Two-sided Dirac bounds for a quark with scalar confinement

In the continuum in two dimensions (ħ = c = 1, unit mass), the radial Dirac equations are G′ + κG/r = (1 + S + E − V)F and F′ − κF/r = (1 + S − E + V)G, with V = 0 and S = 2r^(3/2). Bound the lowest level above −1 for κ = −1/2, κ = −3/2 and κ = 1/2. Errors are relative to E.

Bounds are rounded outwards (lower ones down, upper ones up). Errors come from the printed numbers.

Eliminating F shows that Q = ∫[(G′ + κG/r)²/(1 + S + E − V) + (1 + S − E + V)G²] dr vanishes on an eigenfunction. Its denominator is positive for E > −1, as V ≤ S. Completing the square with any guess y(r) for −F/G gives Q ≥ ∫(1 + y²)(L − E)G² dr, where L = V + ((1 + S)(1 − y²) + y′ − 2κy/r)/(1 + y²). So E ≥ inf L. Since Q falls as E rises, any G with Q < 0 at a trial energy puts a level below it (Talman's minimax). Averages are taken in G². From a simple start, and with coefficients from convex optimization, each step adds the term that does best and can be rounded and proved in interval arithmetic, with near ties going to the shorter formula. A few of the others, picked by rank, are compared with it, using unrounded and uncertified optima. The tables give L at a few radii, the lower bound's error, and the time to round and prove it. Errors are measured from the middle of a validated node count's interval.

Take κ = −1/2.
1. With y = 0.3, L = V + (0.91(1 + S) + 0.3/r)/1.09 ≥ 1.94, tightest at r ≈ 0.41.
2. Adding r/(4 + r²) removes 96% of the error. That gain would be 99.6% as large with e^(−r) and 41% with 1/(0.2 + r). With y = 0.03 + 2.377r/(4 + r²), y′ + y/r = 0.03/r + 19.016/(4 + r²)² and L ≥ 2.408, tightest at r ≈ 0.27 and 0.96.
3. Adding e^(−r) removes 82% of the error. That gain would be 90% as large with r/(1 + r) and 47% with r/(0.0025 + r²). With y = 0.5 + 0.922r/(4 + r²) − 0.5e^(−r), y′ + y/r = 0.5/r + 7.376/(4 + r²)² + 0.5(r − 1)e^(−r)/r and L ≥ 2.4257, tightest at r ≈ 0.26 and 0.74.
4. Adding r/(1 + r) removes 77% of the error. That gain would be 97% as large with r e^(−2r) and 13% with e^(−20r). With y = 1.53 − 0.67r/(4 + r²) − 1.5287e^(−r) − 0.653r/(1 + r), y′ + y/r = 1.53/r − 5.36/(4 + r²)² + 1.5287(r − 1)e^(−r)/r − 0.653(2 + r)/(1 + r)² and L ≥ 2.42878, tightest at r ≈ 0.71.
A node count gives 2.429698 < E < 2.429699.
step | L(0.07) | L(0.26) | L(0.54) | L(0.87) | L(1) | error | time
1 | 4.80 | 2.11 | 2.01 | 2.51 | 2.78 | 20% | 20 ms
2 | 2.632 | 2.408 | 2.425 | 2.411 | 2.409 | 0.89% | 0.1 s
3 | 2.4374 | 2.4258 | 2.4270 | 2.4276 | 2.4340 | 0.16% | 0.2 s
4 | 2.43381 | 2.42995 | 2.42926 | 2.42909 | 2.42952 | 0.038% | 0.5 s
G = √r e^(−1.8r) has ⟨V + S⟩ = 25√10 √π/144 ≈ 0.9731 and ⟨1.8²/(3.7 + S − V)⟩ ≈ 0.7191, whose sum is below 1.7, so E ≤ 2.7 (11%). G = √r e^(−1.33r²) has ⟨V + S⟩ ≈ 0.882498 and ⟨(2.66r)²/(3.4309 + S − V)⟩ ≈ 0.548339, whose sum is below 1.4309, so E ≤ 2.4309 (0.049%). The Schrödinger equation gives about 3.081, rest mass included, which these bounds exclude even without the node count.

Take κ = −3/2.
1. With y = 0.4, L = V + (0.84(1 + S) + 1.2/r)/1.16 ≥ 3.04, tightest at r ≈ 0.74.
2. Adding r/(4 + r²) removes 93% of the error. That gain would be 98% as large with r/√(4 + r²). With y = 0.01 + 2.13r/(4 + r²), y′ + 3y/r = 0.03/r + 4.26(8 + r²)/(4 + r²)² and L ≥ 3.351, tightest at r ≈ 0.90.
3. Adding e^(−0.5r) removes 83% of the error. That gain would be 84% as large with r/√(4 + r²). With y = 0.7 + 0.81r/(4 + r²) − 0.683e^(−0.5r), y′ + 3y/r = 2.1/r + 1.62(8 + r²)/(4 + r²)² + 0.3415(r − 6)e^(−0.5r)/r and L ≥ 3.3693, tightest at r ≈ 0.50 and 1.2.
A node count gives 3.37298 < E < 3.37299.
step | L(0.2) | L(0.51) | L(0.79) | L(1.1) | L(2) | error | time
1 | 6.03 | 3.28 | 3.05 | 3.34 | 5.34 | 9.9% | 10 ms
2 | 3.367 | 3.368 | 3.355 | 3.369 | 4.258 | 0.65% | 80 ms
3 | 3.4469 | 3.3694 | 3.3722 | 3.3695 | 3.4661 | 0.11% | 0.2 s
G = r^(3/2) e^(−2.5r) has ⟨V + S⟩ = 63√5 √π/160 ≈ 1.5606 and ⟨2.5²/(4.61 + S − V)⟩ ≈ 1.0437, whose sum is below 2.61, so E ≤ 3.61 (7.0%). G = r^(3/2) e^(−1.42r²) has ⟨V + S⟩ ≈ 1.470362 and ⟨(2.84r)²/(4.3745 + S − V)⟩ ≈ 0.904065, whose sum is below 2.3745, so E ≤ 3.3745 (0.045%).

Take κ = 1/2.
1. With y = −0.47/r + 0.5, y′ − y/r = 0.94/r² − 0.5/r and L ≥ 3.21, tightest at r ≈ 0.73.
2. Adding e^(−r) removes 99% of the error. That gain would be 97% as large with r/(4 + r²). With y = −0.434/r + 0.868 − 0.8712e^(−r), y′ − y/r = 0.868/r² − 0.868/r + 0.8712(1 + r)e^(−r)/r and L ≥ 3.5562, tightest at r ≈ 0.34 and 0.93.
3. Adding e^(−0.5r) removes 91% of the error. That gain would be 93% as large with r/√(1 + r²). With y = −0.43866/r + 0.924 − 0.739e^(−r) − 0.16309e^(−0.5r), y′ − y/r = 0.87732/r² − 0.924/r + 0.739(1 + r)e^(−r)/r + 0.081545(2 + r)e^(−0.5r)/r and L ≥ 3.55928, tightest at r ≈ 0.45 and 1.1.
A node count gives 3.559591 < E < 3.559592.
step | L(0.1) | L(0.39) | L(0.73) | L(1.1) | L(2) | error | time
1 | 3.83 | 3.77 | 3.21 | 3.59 | 5.77 | 9.8% | 0.1 s
2 | 3.5800 | 3.5567 | 3.5578 | 3.5582 | 3.679 | 0.095% | 0.2 s
3 | 3.56182 | 3.55930 | 3.55946 | 3.55930 | 3.5857 | 0.0088% | 0.4 s
G = r^(3/2) e^(−2.4r) has ⟨V + S⟩ = 175√30 √π/1024 ≈ 1.6591 and ⟨(2/r − 2.4)²/(4.79 + S − V)⟩ ≈ 1.1277, whose sum is below 2.79, so E ≤ 3.79 (6.5%). G = r^(3/2) e^(−1.37r²) has ⟨V + S⟩ ≈ 1.510429 and ⟨(2/r − 2.74r)²/(4.5624 + S − V)⟩ ≈ 1.051968, whose sum is below 2.5624, so E ≤ 3.5624 (0.079%).

Without the node counts, the best bounds above put E(−3/2) − E(−1/2) between 0.9384 and 0.9458, and E(1/2) − E(−3/2) between 0.1847 and 0.1931, which fixes the sign of this spin–orbit splitting.